Onsager's lower bound for Lr⁸⁷⁺

Lr⁸⁷⁺ (sulfur-like lawrencium) has 16 electrons and a fixed nucleus, with H = Σᵢ(−½∇ᵢ² − 103/rᵢ) + W (continuum, nonrelativistic, atomic units), where W sums 1/rᵢⱼ over 120 pairs. Bound its lowest energy E by replacing W with a one-electron potential.

Bounds are rounded outwards (lower ones down, upper ones up). Gaps and percentages come from the printed numbers.

The Hartree–Fock determinant [Ne] 3s² 3p⁴ ³P gives E ≤ −23227. Its repulsion, 1485, is a spherical Hartree energy of 1699 less X = 214 for exchange and self-interaction. Dropping W leaves hydrogenic shells with 2, 8 and 6 electrons, so E ≥ −103²(2/2 + 8/8 + 6/18) ≥ −24755.

Smear each electron into a unit cloud ∝ exp(−|x − xᵢ|²/s²). By Newton's theorem two clouds repel by at most 1/rᵢⱼ, and the 16 clouds minus any screening charge σ have positive Coulomb energy, a square that we drop. If σ is a sum of Gaussians with charges q and radii a,

W ≥ Σᵢu(rᵢ) − D,  u(r) = Σq erf(r/√(a² + s²))/r − 1/(√(2π)s),  D = ΣΣqq′/√(π(a² + a′²)).

The electrons are now independent, so E is at least the sum of the 16 lowest levels of −½∇² − 103/r + u, less D. One Gaussian, with q = 14.3, a = 0.056 and s = 0.024, makes u = 14.3 erf(r/√0.003712)/r − 1/(0.024√(2π)) and D = 14.3²/(0.056√(2π)) ≤ 1456.79. Sturm counts bound the levels from below, per electron: 1s² −5062.67, 2s² −1142.24, 2p⁶ −1127.36, 3s² −489.65, 3p⁴ −481.94, so E ≥ −22081.04 − 1456.79 ≥ −23538.

Mean radii run from 0.015 to 0.14, so let each electron take, at each r, the allowed s that makes u largest. Each row refits the parameters (the first four rows start from the later ones), and its gap is measured from −23227.

Gaussians in σ | total charge | allowed widths | E ≥ | gap | gap/X | seconds
1 | 14.3 | 0.024 | −23538 | 311 | 1.45 | 0.3
3 | 16 | 0.023 | −23511 | 284 | 1.33 | 0.2
3 | 16.04 | 0.017, 0.044 | −23451 | 224 | 1.05 | 0.3
3 | 16.1 | 0.013, 0.023, 0.053 | −23433 | 206 | 0.963 | 0.3
1 | 13.6 | all | −23470 | 243 | 1.14 | 0.2
2 | 15.6 | all | −23422 | 195 | 0.911 | 0.2
3 | 16 | all | −23417 | 190 | 0.888 | 0.6

Of the first row's gap, more Gaussians alone remove 8.7%, free widths alone 22%, and both 39%.

With the single width 0.023, (q, a) = (1.4, 0.025), (6.5, 0.043), (8.1, 0.11) gives D ≤ 1484.11 and, per electron, the lower bounds 1s² −5052.97, 2s² −1142.64, 2p⁶ −1126.76, 3s² −483.99, 3p⁴ −476.60, so E ≥ −22026.16 − 1484.11 ≥ −23511.

The last row's (q, a) = (1.9, 0.015), (6.6, 0.042), (7.5, 0.12) gives D ≤ 1586.34 (the unrounded sum of self-energies near 96.0, 414, 187 and cross terms near 317, 133, 439). At a few radii, with one term for each Gaussian and the smeared electron's self-energy last, adding the terms as rounded:

r | best s | u(r) | screened charge 103 − ru
0.01 | 0.010 | 108 + 169 + 70 − 40 = 307 | 99.9
0.02 | 0.013 | 80 + 158 + 69 − 31 = 276 | 97.5
0.05 | 0.024 | 37.5 + 113.0 + 65.5 − 16.6 = 199.4 | 93.0
0.1 | 0.044 | 19.0 + 64.7 + 54.9 − 9.1 = 129.5 | 90.1
0.2 | 0.089 | 9.5 + 32.9 + 35.3 − 4.5 = 73.2 | 88.4

Its lowest levels, beside those of the bare nucleus:

subshell | electrons | −103²/2n² | level ≥ | running sum
1s | 2 | −5305 | −5011.48 | −10022.96
2s | 2 | −1326 | −1136.44 | −12295.84
2p | 6 | −1326 | −1118.25 | −19005.34
3s | 2 | −589 | −475.66 | −19956.66
3p | 4 | −589 | −468.41 | −21830.30

So E ≥ −21830.30 − 1586.34 ≥ −23417, and the gap of 190 is 0.82% of the upper bound's size and 13% of the repulsion. Deleting each Gaussian in turn, without refitting, costs 79, 398 and 182.

Evaluating each step in the determinant splits the gap (uncertified):

source | first row | last row
smearing | 155.1 | 86.5
square: clouds about their spherical mean | 127.0 | 101.7
square: that mean minus σ | 26.5 | 0.3
the rest: orbital relaxation, mesh and rounding | 2.4 | 1.5

The hole energy, u minus the potential of σ, stands in for exchange. Per electron:

orbital | ⟨r⟩ | s there | exchange | hole energy | ratio
1s | 0.015 | 0.012 | −36.1 | −54.6 | 1.5
2s | 0.060 | 0.027 | −13.6 | −23.9 | 1.8
2p | 0.051 | 0.024 | −13.5 | −27.4 | 2.0
3s | 0.14 | 0.061 | −5.61 | −11.4 | 2.0
3p | 0.13 | 0.057 | −5.59 | −12.3 | 2.2

Summed over the determinant's electrons, hole energies overshoot exchange by 37, 104 and 38 in shells n = 1, 2 and 3. The gap is 41% of the 3p orbital's binding energy, 465.